Is there a bond in the 3dδ state of BLi⁷⁺?

An electron in ℝ³ has H = −½Δ − 5/r_A − 3/r_B in atomic units, with A and B fixed R apart. In ξ = (r_A+r_B)/R and η = (r_B−r_A)/R, the level that becomes 3d in the united atom, 3dδ, has axial angular momentum m = 2, no node in ξ and no node in η. With its energy E(R), does W = E + 15/R have a well, or dip under its limit at infinite R?

Bounds are rounded outwards (lower ones down, upper ones up), with R²E rounded down, distances after "good to" up and chords' coefficients to the nearest. The percentage and the limit on t come from the printed numbers, and are rounded down.

At large R, 3dδ becomes A's n = 3 parabolic state with n₁ = 0, n₂ = 0, at −25/18. There W ≈ −25/18 + 12/R + 108/(25R³) (uncertified), which repels at long range through the charges 3 and 4 of the fragments.

With E = −2p²/R², 2r_Ar_B(H−E) is the sum of X = −∂(ξ²−1)∂ + 4/(ξ²−1) + p²(ξ²−1) − 8Rξ on ξ > 1 and Y = −∂(1−η²)∂ + 4/(1−η²) + p²(1−η²) − 2Rη on |η| < 1. X's lowest eigenvalue α and Y's lowest β grow with p and cancel at the level, so 3dδ lies above a trial energy exactly when α + β > 0 there. On Laguerre and Legendre series, X and Y are diagonal plus a sum of squares. Dropping the squares beyond a cut gives exact floors under α and β, and zeroing the coefficients beyond it gives ceilings. At R = 41.4, cuts at N Laguerre and L Legendre terms give:
N | L | W ≥ | W ≤ | above −25/18?
2 | 10 | −2.850 | −0.871 | undecided
2 | 12 | −2.170 | −0.987 | undecided
2 | 14 | −1.569 | −1.054 | undecided
2 | 16 | −1.213 | −1.085 | yes
2 | 18 | −1.118 | −1.095 | yes
2 | 20 | −1.102 | −1.098 | yes

By the virial theorem the product RE falls as R grows, with slope −⟨−½Δ⟩. So a floor under E at R keeps W ≥ −25/18 inwards as far as (RE + 15)/(−25/18). From R = 50:
E(50) ≥ −1.45, so RW ≥ 50×(−1.45) + 15 = −57.5, good to 41.4.
E(41.4) ≥ −1.47, so RW ≥ 41.4×(−1.47) + 15 = −45.858, good to 33.1.
E(33.1) ≥ −1.48, so RW ≥ 33.1×(−1.48) + 15 = −33.988, good to 24.5.
E(24.5) ≥ −1.52, so RW ≥ 24.5×(−1.52) + 15 = −22.24, good to 16.1.
E(16.1) ≥ −1.58, so RW ≥ 16.1×(−1.58) + 15 = −10.438, good to 7.6.
E(7.6) ≥ −1.78, so RW ≥ 7.6×(−1.78) + 15 = 1.472, which isn't negative.
These 6 steps (30 ms) prove W ≥ −25/18 for all R ≤ 50. They exclude neither a well above −25/18 nor one beyond 50. The 12/R alone would allow steps of 12/(25/18) ≈ 8.64; the first is 8.6, and the shortest but the last 8.3.

As the lowest level of its symmetry, 3dδ also has a concave R²E, since in lengths scaled by R it is the minimum of expectation values that are linear in R. So its chords are floors, and 4 of them (with coefficients shown rounded) do the same work:
0 to 5: R²E from 0 to −49.22, so W ≥ 5.156/R ≥ 1.0312
5 to 10: R²E from −49.22 to −168.56, so W ≥ 70.12/R² − 8.868/R ≥ −0.1856
10 to 20: R²E from −168.56 to −615.37, so W ≥ 278.25/R² − 29.681/R ≥ −0.7916
20 to 50: R²E from −615.37 to −3622.14, so W ≥ 1389.14/R² − 85.2257/R ≥ −1.3072

At R = 41.4, E ≤ −1.4612 lies at least 0.0723 under −25/18, which is at least 19.9% of the repulsion 15/41.4. Multiplying both charges by t and dividing R by t multiplies E by t² and the repulsion by t³, so 3dδ would dip under its limit for t < 0.199.